Testing nine moments of four fermion modes

The c are fermion operators, and n = c†c. Does any state have these means?
  (a) ⟨n₁⟩ = 0.9, ⟨n₂⟩ = 0.5, ⟨n₄⟩ = 0.4, ⟨n₂n₃⟩ = 0.1, ⟨n₂n₄⟩ = 0, ⟨c†₂c₃⟩ = −0.2, ⟨c†₂c₄⟩ = −0.4, ⟨n₁c†₂c₃⟩ = −0.2, ⟨n₁c†₂c₄⟩ = −0.4
  (b) ⟨n₁⟩ = 0.68, ⟨n₂⟩ = 0.16, ⟨n₄⟩ = 0.66, ⟨n₂n₃⟩ = 0, ⟨n₂n₄⟩ = 0.16, ⟨c†₂c₃⟩ = 0.16, ⟨c†₂c₄⟩ = 0, ⟨n₁c†₂c₃⟩ = −0.1, ⟨n₁c†₂c₄⟩ = 0
  (c) ⟨n₁⟩ = 0.55, ⟨n₂⟩ = 0.7, ⟨n₄⟩ = 0.3, ⟨n₂n₃⟩ = 0.2, ⟨n₂n₄⟩ = 0.05, ⟨c†₂c₃⟩ = 0.25, ⟨c†₂c₄⟩ = 0.35, ⟨n₁c†₂c₃⟩ = 0.15, ⟨n₁c†₂c₄⟩ = 0.15
  (d) ⟨n₁⟩ = 0.5, ⟨n₂⟩ = 0.1, ⟨n₄⟩ = 0.4, ⟨n₂n₃⟩ = 0, ⟨n₂n₄⟩ = 0, ⟨c†₂c₃⟩ = −0.2, ⟨c†₂c₄⟩ = −0.1, ⟨n₁c†₂c₃⟩ = −0.2, ⟨n₁c†₂c₄⟩ = −0.3

(a) For A = x₁ + x₂·n₁ + x₃·c†₂c₄ + x₄·c†₃c₂ with real x, every state has ⟨A†A⟩ = xᵀMx ≥ 0 (the G condition). Here Mᵢⱼ is the real part of ⟨Oᵢ†Oⱼ⟩, for the operators O in A. The given means are real, so the adjoint of each operator has the same mean:
  M₁₁ = 1; M₁₂ = ⟨n₁⟩; M₁₃ = ⟨c†₂c₄⟩; M₁₄ = ⟨c†₂c₃⟩
  M₂₂ = ⟨n₁⟩; M₂₃ = ⟨n₁c†₂c₄⟩; M₂₄ = ⟨n₁c†₂c₃⟩
  M₃₃ = ⟨n₄⟩ − ⟨n₂n₄⟩; M₃₄ = 0
  M₄₄ = ⟨n₂⟩ − ⟨n₂n₃⟩
With the given numbers, M = [[1, 0.9, −0.4, −0.2], [0.9, 0.9, −0.4, −0.2], [−0.4, −0.4, 0.4, 0], [−0.2, −0.2, 0, 0.4]]. No principal 2 × 2 minor is negative. Completing squares,
  10xᵀMx = 4(−x₁ − x₂ + x₃)² + (−x₁ − x₂ + 2x₄)² + 4(x₁ + x₂)² + x₁².

No square has a negative coefficient, which proves nothing by itself. But the means are those of −2|1100⟩ + |1010⟩ + 2|1001⟩ + |0110⟩ (created in the order of the modes), of squared norm 10.

(b) With the given numbers, M = [[1, 0.68, 0, 0.16], [0.68, 0.68, 0, −0.1], [0, 0, 0.5, 0], [0.16, −0.1, 0, 0.16]]. Completing squares,
  50xᵀMx = 25x₃² + (1/8)(8x₁ − 5x₂ + 8x₄)² + (3/14)(14x₁ + 13x₂)² − (299/56)x₂².

The squared forms are independent, so a negative coefficient makes xᵀMx negative for some x, and no state has these means. For example, A = 1 − n₁ − c†₃c₂ demands 1 − ⟨n₁⟩ + ⟨n₂⟩ − 2⟨c†₂c₃⟩ − ⟨n₂n₃⟩ + 2⟨n₁c†₂c₃⟩ ≥ 0, but 1 − 0.68 + 0.16 − 2·0.16 + 2·(−0.1) = −0.04.

(c) With the given numbers, M = [[1, 0.55, 0.35, 0.25], [0.55, 0.55, 0.15, 0.15], [0.35, 0.15, 0.25, 0], [0.25, 0.15, 0, 0.5]]. Completing squares,
  20xᵀMx = (1/5)(7x₁ + 3x₂ + 5x₃)² + (1/10)(5x₁ + 3x₂ + 10x₄)² + (1/770)(77x₁ + 53x₂)² + (1791/385)x₂².

The means pass, and are those of 3|1100⟩ + |1010⟩ + |1001⟩ − 2|0110⟩ + |0101⟩ + 2|0011⟩, of squared norm 20.

(d) With the given numbers, M = [[1, 0.5, −0.1, −0.2], [0.5, 0.5, −0.3, −0.2], [−0.1, −0.3, 0.4, 0], [−0.2, −0.2, 0, 0.1]]. Completing squares,
  10xᵀMx = (−2x₁ − 2x₂ + x₄)² + (x₁ + x₂ − 3x₃)² + (1/5)(5x₁ + 2x₃)² − (29/5)x₃².

No state has these means: A = n₁ + c†₂c₄ + 2c†₃c₂ demands ⟨n₁⟩ + 4⟨n₂⟩ + ⟨n₄⟩ − 4⟨n₂n₃⟩ − ⟨n₂n₄⟩ + 4⟨n₁c†₂c₃⟩ + 2⟨n₁c†₂c₄⟩ ≥ 0, but 0.5 + 4·0.1 + 0.4 + 4·(−0.2) + 2·(−0.3) = −0.1.